A particle in a polyiamond of 43 triangles

·· ·· ·· ·· ·· ▲A ▼B ▲C ·· ·· ··
·· ·· ▲D ·· ▲E ▼F ▲G ▼H ▲I ▼J ▲K
▼L ▲M ▼N ▲O ▼P ▲Q ▼R ▲S ▼T ▲U ··
▲V ▼W ▲X ▼Y ▲Z ▼a ▲b ▼c ▲d ▼e ▲f
▼g ▲h ▼i ▲j ▼k ▲l ▼m ▲n ▼o ·· ··
·· ·· ·· ·· ·· ▼p ·· ▼q ·· ·· ··

These equilateral triangles of side 1 are joined along their common edges. Bound the lowest eigenvalue λ₁ of the continuum −∇² with hard walls. Where is the particle?

Bounds are rounded outwards (lower ones down, upper ones up), and the tabulated levels μ are rounded down. Gaps come from the printed bounds.

The area is 43√3/4, so Faber–Krahn gives λ₁ ≥ 0.9757. Along the three lattice directions, chord lengths ℓ are at most (6, 5, 4) in Y, Z, a, b and c; (5, 5, 4) in O, P, Q, R, S, T, k, l and m; (5, 4, 4) in E, F, G, H and I. Each chord costs at least π²/ℓ², |∇ψ|² is 2/3 of the three squared derivatives' sum, and no triangle, listed or not, has a smaller Σ1/ℓ² than the first, so λ₁ ≥ (2π²/3)(1/36 + 1/25 + 1/16) ≥ 0.8571.

Crouzeix–Raviart functions are linear on each triangle and match only at edge midpoints. Their lowest level μ obeys μu = 16u − 4s, where s sums u over the other edges of an edge's two triangles. By Collatz–Wielandt, the largest s/u for any positive u on the 53 inner edges bounds μ from below:

edge | u | s | s/u ≤
AB | 9 | 23 + 10 = 33 | 3.667
AF | 23 | 9 + 30 + 45 = 84 | 3.653
BC | 10 | 9 + 26 = 35 | 3.500
CH | 26 | 10 + 47 + 37 = 94 | 3.616
DN | 21 | 30 + 47 = 77 | 3.667
EF | 30 | 23 + 44 + 45 = 112 | 3.734
EP | 44 | 30 + 61 + 73 = 164 | 3.728
FG | 45 | 23 + 30 + 47 + 67 = 167 | 3.712
GH | 47 | 26 + 45 + 67 + 37 = 175 | 3.724
GR | 67 | 45 + 47 + 81 + 76 = 249 | 3.717
HI | 37 | 26 + 47 + 23 + 41 = 137 | 3.703
IJ | 23 | 37 + 41 + 7 = 85 | 3.696
IT | 41 | 37 + 23 + 60 + 33 = 153 | 3.732
JK | 7 | 23 | 3.286
LM | 16 | 30 + 28 = 58 | 3.625
MN | 30 | 21 + 16 + 28 + 47 = 112 | 3.734
MW | 28 | 16 + 30 + 20 + 38 = 104 | 3.715
NO | 47 | 21 + 30 + 61 + 63 = 175 | 3.724
OP | 61 | 44 + 47 + 63 + 73 = 227 | 3.722
OY | 63 | 47 + 61 + 56 + 71 = 235 | 3.731
PQ | 73 | 44 + 61 + 81 + 86 = 272 | 3.727
QR | 81 | 67 + 73 + 86 + 76 = 302 | 3.729
Qa | 86 | 73 + 81 + 82 + 85 = 321 | 3.733
RS | 76 | 67 + 81 + 60 + 73 = 281 | 3.698
ST | 60 | 41 + 76 + 73 + 33 = 223 | 3.717
Sc | 73 | 76 + 60 + 77 + 58 = 271 | 3.713
TU | 33 | 41 + 60 + 22 = 123 | 3.728
Ue | 22 | 33 + 34 + 15 = 82 | 3.728
VW | 20 | 28 + 8 + 38 = 74 | 3.700
Vg | 8 | 20 + 8 = 28 | 3.500
WX | 38 | 28 + 20 + 56 + 37 = 141 | 3.711
XY | 56 | 63 + 38 + 37 + 71 = 209 | 3.733
Xi | 37 | 38 + 56 + 19 + 25 = 138 | 3.730
YZ | 71 | 63 + 56 + 82 + 64 = 265 | 3.733
Za | 82 | 86 + 71 + 64 + 85 = 306 | 3.732
Zk | 64 | 71 + 82 + 37 + 48 = 238 | 3.719
ab | 85 | 86 + 82 + 77 + 70 = 315 | 3.706
bc | 77 | 73 + 85 + 70 + 58 = 286 | 3.715
bm | 70 | 85 + 77 + 51 + 45 = 258 | 3.686
cd | 58 | 73 + 77 + 34 + 32 = 216 | 3.725
de | 34 | 22 + 58 + 32 + 15 = 127 | 3.736
do | 32 | 58 + 34 + 26 = 118 | 3.688
ef | 15 | 22 + 34 = 56 | 3.734
gh | 8 | 8 + 19 = 27 | 3.375
hi | 19 | 37 + 8 + 25 = 70 | 3.685
ij | 25 | 37 + 19 + 37 = 93 | 3.720
jk | 37 | 64 + 25 + 48 = 137 | 3.703
kl | 48 | 64 + 37 + 51 + 27 = 179 | 3.730
lm | 51 | 70 + 48 + 27 + 45 = 190 | 3.726
lp | 27 | 48 + 51 = 99 | 3.667
mn | 45 | 70 + 51 + 26 + 20 = 167 | 3.712
no | 26 | 32 + 45 + 20 = 97 | 3.731
nq | 20 | 45 + 26 = 71 | 3.550

So μ ≥ 16 − 4×127/34 = 18/17, from de. Liu's bound 1/λ₁ ≤ 1/μ + (0.1893h)² allows for what such functions miss on triangles of side h. With h = 1 it gives λ₁ ≥ 1.020. From above, take a continuous piecewise linear ψ with these values on the lattice with h = 1/2, where dots lie on the wall:

                         ·   ·   ·
                       ·   3   3   ·
             ·       ·   5   6   5   ·   ·   ·
           ·   ·   ·   7  11  10   7   3   1   ·
 ·   ·   ·   2   ·   9  14  15  13   8   ·   ·   ·
   ·   2   5   7  11  16  19  18  13   7   ·
     ·   5   9  13  17  20  20  17  11   5   ·
   ·   3   8  12  16  18  19  17  13   7   2   ·
 ·   2   5   8  11  14  15  15  12   7   ·   ·   ·
   ·   2   4   6   7   9   9   8   5   ·
     ·   ·   ·   ·   ·   3   ·   2   ·
                       ·   ·   ·   ·
                         ·       ·

With Σψ² = 7420 and Σψψ′ = 20391 over neighbouring pairs, λ₁ ≤ 32(22260 − 20391)/(22260 + 20391) ≤ 1.403. On finer meshes, the same two methods give:

h | edges | μ | lower | upper | gap/upper | time
1/2 | 235 | 1.2369 | 1.223 | 1.391 | 12% | 10 ms
1/4 | 986 | 1.2768 | 1.273 | 1.335 | 4.6% | 20 ms
1/8 | 4036 | 1.292 | 1.291 | 1.316 | 1.9% | 70 ms
1/16 | 16328 | 1.29885 | 1.2986 | 1.3080 | 0.72% | 0.9 s (also bounding λ₂ to λ₅)

Given λ₂ ≥ 2.57 from the last mesh, Lehmann–Goerisch with 3677 quartic functions narrows this to 1.303214 ≤ λ₁ ≤ 1.303257.

From the largest down, the probabilities in the best trial state, and in brackets those of the Crouzeix–Raviart eigenvector at h = 1 (both uncertified), are a 9.7% (8.9%), Q 9.0% (8.1%), b 7.7% (7.3%), R 7.7% (6.8%), Z 6.9% (6.8%), S 6.7% (5.9%), c 6.5% (5.8%), Y 5.1% (5.3%), P 4.4% (4.7%), G 3.9% (3.5%), O 3.5% (4.3%), m 3.4% (3.7%) and the other 31 together 25.5% (28.9%).